Relaxation rate of a facilitated spin chain

In equilibrium the sites of an infinite chain independently hold 0 or 1, with probabilities 1/4 and 3/4. Site i is redrawn at rate 1 if at least one of the sets {i + 2}, {i − 1, i + 1} and {i + 1, i + 3} holds only 1's, and is frozen otherwise. Bound the generator's gap Δ.

All bounds are rounded outwards (lower ones down, upper ones up). The percentage width comes from the printed bounds.

Minus the generator is H = Σhᵢ, where hᵢ = g(1 − average over site i), and the rate g depends on the context, which is written with a dot for that site. A site with 111 on its right is always mobile, so that string can spread to free any site, and only constants are invariant.

On 2 free sites (in parentheses) between fixed ones, the nonzero blocks of H are
0(00,01,10,11)010 (and 5 more with this spectrum): [[3,−3,0,0], [−1,4,0,−3], [0,0,3,−3], [0,−1,−1,2]]/4, eigenvalues 0, 1/2, 1, 3/2
0(00,01,10,11)101 (and 5 more with this spectrum): [[6,−3,−3,0], [−1,4,0,−3], [−1,0,4,−3], [0,−1,−1,2]]/4, eigenvalues 0, 1 (×2), 2
1(01,11)000 (and 1 more with this spectrum): [[3,−3], [−1,1]]/4, eigenvalues 0, 1

On 3 free sites, the slowest blocks of H are
0(000,001,010,011,100,101,110,111)010 (and 1 more with this spectrum): [[3,−3,0,0,0,0,0,0], [−1,7,0,−3,0,−3,0,0], [0,0,3,−3,0,0,0,0], [0,−1,−1,5,0,0,0,−3], [0,0,0,0,3,−3,0,0], [0,−1,0,0,−1,5,0,−3], [0,0,0,0,0,0,3,−3], [0,0,0,−1,0,−1,−1,3]]/4, characteristic polynomial x(2x − 1)²(x − 1)(2x − 3)²(2x² − 6x + 3), eigenvalues 0, 1/2 (×2), (3 − √3)/2, 1, 3/2 (×2), …
0(000,001,010,011,100,101,110,111)100 (and 3 more with this spectrum): [[3,0,−3,0,0,0,0,0], [0,6,0,−3,0,−3,0,0], [−1,0,7,−3,0,0,−3,0], [0,−1,−1,5,0,0,0,−3], [0,0,0,0,3,0,−3,0], [0,−1,0,0,0,4,0,−3], [0,0,−1,0,−1,0,5,−3], [0,0,0,−1,0,−1,−1,3]]/4, characteristic polynomial x(2x − 1)(x − 1)(2x − 3)(8x² − 20x + 9)(8x² − 28x + 21), eigenvalues 0, 1/2, (5 − √7)/4, 1, (7 − √7)/4, …
0(001,011,101,111)000 (and 3 more with this spectrum): [[3,0,−3,0], [0,3,0,−3], [−1,0,4,−3], [0,−1,−1,2]]/4, eigenvalues 0, 1/2, 1, 3/2

A short certificate, checked exactly, is M = 0.35{h₁,h₂} + 0.35{h₂,h₃} + 0.3{h₃,h₄} + 0.55{h₁,h₃} + 0.45{h₂,h₄} + {h₁,h₄} + ΣᵢΣ_P aᵢ(P) Pᵢ ≥ 0, where h = ΣP, with one projector P for each context:
context | a₁, a₂, a₃, a₄ | 1 − Σa
0·010 | 0.1, 0.12, 0.16, 0.24 | 0.38
0·011 | 0.08, 0.15, 0.15, 0.24 | 0.38
0·101 | 0.95, −0.25, 0.1, −0.18 | 0.38
0·110 | 0.35, 0.2, 0.1, −0.03 | 0.38
0·111 | 0.35, 0.5, −0.15, −0.08 | 0.38
1·010 | 0.15, 0.2, 0.2, 0.07 | 0.38
1·011 | 0.4, 0.1, 0.05, 0.07 | 0.38
1·100 | 0.01, 0.27, 0.2, 0.14 | 0.38
1·101 | 0.2, 0.1, 0.2, 0.12 | 0.38
1·110 | 0.1, 0.2, 0.2, 0.12 | 0.38
1·111 | 0.2, 0.3, 0.05, 0.07 | 0.38
The anticommutators have total weight 1 at each distance up to 3, as in H², and farther terms commute and have products ≥ 0. So the translates of M add up to at most H² − 0.38H, and Δ ≥ 0.38.

Upper bounds. A test function Σₓe^(ikx)uₓ gives Δ ≤ f/S, its Dirichlet form over its variance, per site. Below, [w] is 1 where the string w occurs and 0 elsewhere. For u = [000000] at k = 0, f sums probability × rate × |change|² over one direction of each move that contributes: 00000(1→0)01 9/65536 × 1/4 × 4; 00000(1→0)101 27/262144 × 1/4 × 1; 00000(1→0)11 27/65536 × 1/4 × 1; 10000(1→0)01 27/65536 × 1/4 × 1. S is the Fourier sum of the covariances at all distances, and both come from unrounded values. The best few distinct bounds from each length of string, with k the best multiple of π/2 or π/3 for each u:
u | mean | covariance at distance 0, 1, … | k | S | f | Δ ≤
[0] | 1/4 | 3/16 | 0 | 3/16 | 711/4096 | 237/256
[10] | 3/16 | 39/256, −9/256 | π | 57/256 | 225/1024 | 75/76
[11] | 9/16 | 63/256, 27/256 | 0 | 117/256 | 1971/4096 | 219/208
[000] | 1/64 | 63/4096, 15/4096, 3/4096 | 0 | 99/4096 | 387/16384 | 43/44
[101] | 9/64 | 495/4096, −81/4096, 27/4096 | π | 711/4096 | 3033/16384 | 337/316
[0000] | 1/256 | 255/65536, 63/65536, 15/65536, 3/65536 | 0 | 417/65536 | 387/65536 | 129/139
[00000] | 1/1024 | 0.000976, 0.000243, 0.0000601, 0.0000143, … | 0 | 1695/1048576 | 387/262144 | 516/565
[000000] | 1/4096 | 0.000244, 0.0000610, 0.0000152, 3.76×10⁻⁶, … | 0 | 6813/16777216 | 387/1048576 | 688/757
Optimizing u on 2, 3, 7, 9 sites (2, 4, 64, 256 parameters, 0.3 s) gives Δ ≤ 0.908, 0.795, 0.668, 0.642 at k = 0.

Lower bounds. Let εₘ be the least nonzero level of m consecutive terms with the worst fixed boundary. Terms more than 3 apart commute, so their products are ≥ 0, and ‖h‖ ≤ 1. Squaring the block and adding its translates, as Knabe did, then gives Δ ≥ (mεₘ − 3²)/(m − 3), which no length below makes positive. More flexibly, a semidefinite program makes Σᵢⱼhᵢhⱼ/(m − |i − j|) − γΣhᵢ/m + Y⊗1 − 1⊗Y ≥ 0 on the block, where Y acts on the excited states of m − 1 terms, within each class of strings that they connect. Over all translates Y cancels and only distant products are missing, so H² ≥ γH and Δ ≥ γ.
m | largest matrix | εₘ ≥ | that boundary | unknowns in Y | γ | seconds
4 | 16 | 1/2 | 0…010 | 362 | 0.499 | 0.1
5 | 32 | 1/2 | 0…010 | 1578 | 0.499 | 0.8
6 | 64 | 1/2 | 0…010 | 6570 | 0.499 | 29
7 | 128 | 0.499999 | 0…010 | – | not run | 0.08
8 | 256 | 0.499999 | 0…010 | – | not run | 0.4

What mattered at m = 5. Each version of that inequality is limited by a worst block state (uncertified), whose products at distance 0, 1, … add up to about the best γ, in units of its energy. With Y = 0 it has 22, 1, 22, 14, 41% of its energy on successive terms (averaged over degenerate states), whereas Y forces equal shares.
version | % of its energy in the leading contexts | products by distance | γ
Y = 0 | 0·010: 27, 0·011: 23, 0·101: 22, 1·010: 14, the rest: 14 | 1.000, −0.073, −0.543, −0.195, 0.011 | 0.200
no products beyond distance 3 | 1·100: 50.0, 1·010: 28.1, 0·010: 9.4, 1·110: 9.4, the rest: 3.1 | 1.000, −0.500, ≈0, ≈0 | 0.499
full | 1·100: 50.0, 1·010: 28.1, 0·010: 9.4, 1·110: 9.4, the rest: 3.1 | 1.000, −0.500, ≈0, ≈0, ≈0 | 0.499

So 0.499 ≤ Δ ≤ 0.642, a width of 22% of the upper bound.